A massless particle in a hollow Gaussian well in two dimensions: local-energy bounds for a nonlocal operator

In the continuum in two dimensions (ħ = c = 1), H = |p| + V(r), where |p| = √(−∇²) and V = −60r²e^(−r²). Bound the lowest level E for m = 0, |m| = 1 and |m| = 3. Gaps are relative to the binding energy.

Bounds are rounded outwards (lower ones down, upper ones up). Gaps come from the printed numbers.

Dividing out r^|m| turns each sector into the radial problem in D = 2 + 2|m| dimensions. The kernel of |p| is negative off the diagonal, so Barta's inequality survives: E ≥ inf L, with L = V + (|p|ψ)/ψ, for any positive ψ. Take ψ = z^h Q(z), with z = a²/(a² + r²), h = (D + 1)/2 and a polynomial Q. Since z^h is the Poisson kernel, |p| acts on it by a derivative in a, and further derivatives give |p|z^(h+j) = z^h Tⱼ(z)/a, with T₀ = 2hz − 1 and Tⱼ₊₁ = Tⱼ + [Tⱼ/2 − (1 − z)(hTⱼ + zTⱼ′)]/(h + j). For each number of terms, a is chosen anew and linear programs choose Q, which is rounded to integers, and interval arithmetic proves each infimum. The tables show L at a few radii, the Ritz upper bound from the same functions, and the gap between the two bounds.

For m = 0, D = 2, and the recursion starts with T₀ = −1 + 3z, T₁ = −1/3 − 2z + 5z², T₂ = −1/5 − 3z/5 − 3z² + 7z³ and T₃ = −1/7 − 12z/35 − 6z²/7 − 4z³ + 9z⁴.
- a = 1.5 and Q = 1 give L = V + (−2 + 6z)/3 ≥ −21.4, tightest at r ≈ 1.0. This ψ has ⟨|p|⟩ = 2/3 and ⟨V⟩ ≈ −12.982.
- a = 1 and Q = 18 − 17z give L = V + (−37 + 264z − 255z²)/(3Q) ≥ −21, tightest at r ≈ 1.0.
- a = 1 and Q = 1 + 152z − 347z² + 199z³ give L = V + (−1123 − 16908z + 171195z² − 338625z³ + 188055z⁴)/(105Q) ≥ −20.5, tightest at r ≈ 1.0.
- a = 1 and Q = 44 − 557z + 2566z² − 5132z³ + 4628z⁴ − 1548z⁵ give L ≥ −19.63, tightest at r ≈ 1.0.
- With three terms the search removed under 15% of the error, so no bound is listed.
terms | L(0.2) | L(0.6) | L(1.2) | L(2.5) | L(6) | lower | upper | gap | lower bound's time
1 | −1.0 | −14.0 | −19.9 | −0.9 | −0.5 | −21.4 | −12.31 | 49% | 4 ms
2 | −6.1 | −13.9 | −19.6 | −0.8 | −0.6 | −21 | −13.55 | 40% | 80 ms
4 | −0.5 | −16.5 | −19.1 | −1.3 | −2.9 | −20.5 | −17.27 | 17% | 0.1 s
6 | 0.36 | −19.14 | −18.92 | −1.32 | 0.02 | −19.63 | −18.28 | 7.2% | 1.4 s
With up to eight terms Ritz reaches −18.56, which leaves a gap of 5.7% of the binding energy, itself about 18.7.

For |m| = 1, D = 4, and the recursion starts with T₀ = −1 + 5z, T₁ = −1/5 − 2z + 7z² and T₂ = −3/35 − 3z/7 − 3z² + 9z³.
- a = 1.5 and Q = 1 give L = V + (−2 + 10z)/3 ≥ −20.5, tightest at r ≈ 1.0. This ψ has ⟨|p|⟩ = 4/3 and ⟨V⟩ ≈ −14.515.
- a = 0.8 and Q = 7 − 18z + 12z² give L = V + (−155 + 2305z − 5670z² + 3780z³)/(28Q) ≥ −20, tightest at r ≈ 1.0.
- With two or four terms the search removed under 15% of the error, so no bound is listed.
terms | L(0.2) | L(0.6) | L(1.2) | L(2.5) | L(6) | lower | upper | gap | lower bound's time
1 | 0.3 | −12.9 | −19.1 | −0.5 | −0.5 | −20.5 | −13.18 | 40% | 4 ms
3 | 5.1 | −16.1 | −18.7 | −0.6 | −0.6 | −20 | −15.81 | 23% | 0.1 s
With up to eight terms Ritz reaches −18.11, which leaves a gap of 10% of the binding energy, itself about 18.2.

For |m| = 3, D = 8, and the recursion starts with T₀ = −1 + 9z, T₁ = −1/9 − 2z + 11z² and T₂ = −1/33 − 3z/11 − 3z² + 13z³.
- a = 1.2 and Q = 1 give L = V + (−5 + 45z)/6 ≥ −18.6, tightest at r ≈ 1.0. This ψ has ⟨|p|⟩ = 10/3 and ⟨V⟩ ≈ −17.642.
- a = 0.8 and Q = 3 − 9z + 7z² give L = V + (−365 + 7110z − 19800z² + 15015z³)/(132Q) ≥ −18.2, tightest at r ≈ 1.0.
- With two or four terms the search removed under 15% of the error, so no bound is listed.
terms | L(0.2) | L(0.6) | L(1.2) | L(2.5) | L(6) | lower | upper | gap | lower bound's time
1 | 4.2 | −9.9 | −17.6 | −0.2 | −0.5 | −18.6 | −14.30 | 25% | 4 ms
3 | 11.2 | −14.3 | −17.2 | −0.3 | −0.7 | −18.2 | −15.39 | 17% | 0.1 s
With up to eight terms Ritz reaches −16.82, which leaves a gap of 8.2% of the binding energy, itself about 16.9.

These bounds don't separate m = 0 from |m| = 1.